Bounds on the magnetization curve of the spin-1/2 Heisenberg antiferromagnet on a bond-depleted simple cubic lattice, J = (1, 1, 1/2, 1/3)

Spins 1/2 sit on an infinite simple cubic lattice with 1/3 of its bonds removed. Its 3D cell has four sites (A1, A2, B1, B2), and B2(0,0,−1) is B2 shifted by (0,0,−1) cells. Each cell's eight bonds form four symmetry classes:
class 1, J₁ = 1: A1–B1, A2–B2 (making dimers)
class 2, J₂ = 1: A1–B2(0,0,−1), A2–B1(0,1,0) (making dimers)
class 3, J₃ = 1/2: A1–B1(−1,0,0), A2–B2(1,0,0) (making dimers)
class 4, J₄ = 1/3: A1–A2, A1–A2(0,−1,−1) (making chains)
H = Σ J Sᵢ·Sⱼ − h Σ Sᶻᵢ counts each bond once, with ħ = 1. Bound the ground-state energy per site e at every h ≥ 0, and the field h* at which all spins become polarized.

Decimal bounds and ranges are rounded outwards (lower ends down, upper ends up). Gaps come from the rounded bounds.

Let c₁, c₂, c₃, c₄ be the mean of ⟨S·S⟩ over each class, and m that of ⟨Sᶻ⟩, which by site letter is m = (1/2)m(A) + (1/2)m(B). Then e = (1/2)c₁ + (1/2)c₂ + (1/4)c₃ + (1/6)c₄ − hm. A piece with total spin T has Tᶻ ≤ T, so any rising line under its levels, plotted against T, is an operator inequality in Tᶻ. Averaged over the piece's symmetry copies, it holds for these means in any state. S₁, S₂, … are a piece's spins as listed, and a sum of spins shares its letter with its quantum number.

The bond A1–B1 has levels −3/4, 1/4 at T = 0, 1, so c₁ ≥ max[−3/4, m(A) + m(B) − 3/4].
The bond A1–B2(0,0,−1) likewise gives c₂ ≥ max[−3/4, m(A) + m(B) − 3/4].
The bond A1–B1(−1,0,0) likewise gives c₃ ≥ max[−3/4, m(A) + m(B) − 3/4].
The bond A1–A2 likewise gives c₄ ≥ max[−3/4, 2m(A) − 3/4].
(a) On the four-arm star {A1, A2, B1, B1(−1,0,0), B2(0,0,−1)}, K = S₂+S₃+S₄+S₅ and T = S₁+K give S₁·K = (1/2)T(T+1) − (1/2)K(K+1) − 3/8. Its lowest level for each T is −1, −3/2, 1 at T = 1/2, 3/2, 5/2, and Tᶻ averages to 2m(A) + 3m(B). So
  c₁ + c₂ + c₃ + c₄ ≥ max[−3/2, 5m(A) + (15/2)m(B) − 21/4].
(b) On the two-arm star {A1, B1, B2(0,0,−1)}, K = S₂+S₃ and T = S₁+K give S₁·K = (1/2)T(T+1) − (1/2)K(K+1) − 3/8. Its lowest level for each T is −1, 1/2 at T = 1/2, 3/2, and Tᶻ averages to m(A) + 2m(B). So
  c₁ + c₂ ≥ max[−1, (3/2)m(A) + 3m(B) − 7/4].
(c) On the three-arm star {A1, B1, B1(−1,0,0), B2(0,0,−1)}, K = S₂+S₃+S₄ and T = S₁+K give S₁·K = (1/2)T(T+1) − (1/2)K(K+1) − 3/8. Its lowest level for each T is −3/4, −5/4, 3/4 at T = 0, 1, 2, and Tᶻ averages to m(A) + 3m(B). So
  c₁ + c₂ + c₃ ≥ max[−5/4, 2m(A) + 6m(B) − 13/4].

Minimizing e under these, with c₁ ≤ 1/4, c₂ ≤ 1/4, c₃ ≤ 1/4, c₄ ≤ 1/4, |m(A)| ≤ 1/2 and |m(B)| ≤ 1/2, gives a broken line:
h | optimal c₁, c₂, c₃, c₄ | optimal m(A), m(B) | e ≥
0 to 1 | −1/2, −1/2, −1/4, −1/4 | 0, 1/4 | −29/48 − (1/8)h
1 to 3/2 | −5/12, −5/12, −5/12, −1/4 | 1/18, 5/18 | −9/16 − (1/6)h
3/2 to 53/18 | −17/52, −17/52, −17/52, −27/52 | 3/26, 4/13 | −103/208 − (11/52)h
above 53/18 | 1/4, 1/4, 1/4, 1/4 | 1/2, 1/2 | 17/48 − (1/2)h
As e is concave in h, and its slope is at least −1/2, only the corners need proof, each by a positive combination of the inequalities:
  h = 0: e = (1/6)(c₁ + c₂ + c₃ + c₄) + (1/4)(c₁ + c₂) + (1/12)(c₁ + c₂ + c₃) ≥ −1/4 − 1/4 − 5/48 = −29/48
  h = 1: e = (1/4)(c₁ − m(A) − m(B)) + (1/4)(c₂ − m(A) − m(B)) + (1/6)(c₁ + c₂ + c₃ + c₄) + (1/12)(c₁ + c₂ + c₃) ≥ −3/16 − 3/16 − 1/4 − 5/48 = −35/48
  h = 3/2: e = (1/3)(c₁ − m(A) − m(B)) + (1/3)(c₂ − m(A) − m(B)) + (1/12)(c₃ − m(A) − m(B)) + (1/6)(c₁ + c₂ + c₃ + c₄) ≥ −1/4 − 1/4 − 1/16 − 1/4 = −13/16
  h = 53/18: e = (5/18)(c₁ − m(A) − m(B)) + (5/18)(c₂ − m(A) − m(B)) + (1/4)(c₃ − m(A) − m(B)) + (1/6)(c₄ − 2m(A)) + (1/9)(2c₁ + 2c₂ − 3m(A) − 6m(B)) ≥ −5/24 − 5/24 − 3/16 − 1/8 − 7/18 = −161/144

Trial states give upper bounds. In the cone state the spins have azimuth 0° at A1, 180° at A2, 180° at B1, 0° at B2, advancing by 0°, 180° and 180° per cell along the axes, and one polar angle θ. So e ≤ −(17/48) sin²θ + (17/48) cos²θ − (1/2)h cos θ, which is least at cos θ = (6/17)h, up to 1.
State 1 has each class-1 bond at its lowest level with T = Tᶻ = 0: c₁ = −3/4, c₂ = 0, c₃ = 0, c₄ = 0 and m = 0, so e ≤ −3/8.
State 2 has all spins up: c₁ = 1/4, c₂ = 1/4, c₃ = 1/4, c₄ = 1/4 and m = 1/2, so e ≤ 17/48 − (1/2)h.

The pieces are added one at a time below. Gaps are relative to 0.375, the size of the trial energy at h = 0. The last column is what the inequalities allow once e is at most the trial energy, before that is rounded.
h | e ≥ from bonds | with (a) | with (b) | with (c) | e ≤ | gap | m over its saturated value
0 | −1.063 | −0.771 | −0.646 | −0.605 | −0.375 (state 1) | 61% | ≤ 0.51
0.5 | −1.063 | −0.771 | −0.688 | −0.667 | −0.376 (cone) | 78% | ≤ 0.61
1 | −1.063 | −0.771 | −0.750 | −0.730 | −0.442 (cone) | 77% | ≤ 0.70
1.5 | −1.063 | −0.813 | −0.813 | −0.813 | −0.552 (cone) | 70% | ≤ 0.79
2 | −1.063 | −0.938 | −0.919 | −0.919 | −0.707 (cone) | 57% | 0.10 to 0.88
2.5 | −1.063 | −1.063 | −1.025 | −1.025 | −0.905 (cone) | 32% | 0.24 to 0.96

Above h = 53/18 the lower bound equals the polarized state's energy, so h* ≤ 53/18. The cone is lower than that state up to h = 17/6. Small tilts εu, with u = −4, 4, 3, −3 on A1, A2, B1, B2 and reversed with each step along the second or third axis, do better. As Σ(uᵢ − uⱼ)² is 98, 98, 98 and 128 by class, they change a cell's energy by ε²/2 times hΣSᵢuᵢ² − ΣJSᵢSⱼ(uᵢ − uⱼ)² = 25h − 863/12, which is negative for h < 863/300. So 2.876 ≤ h* ≤ 2.945.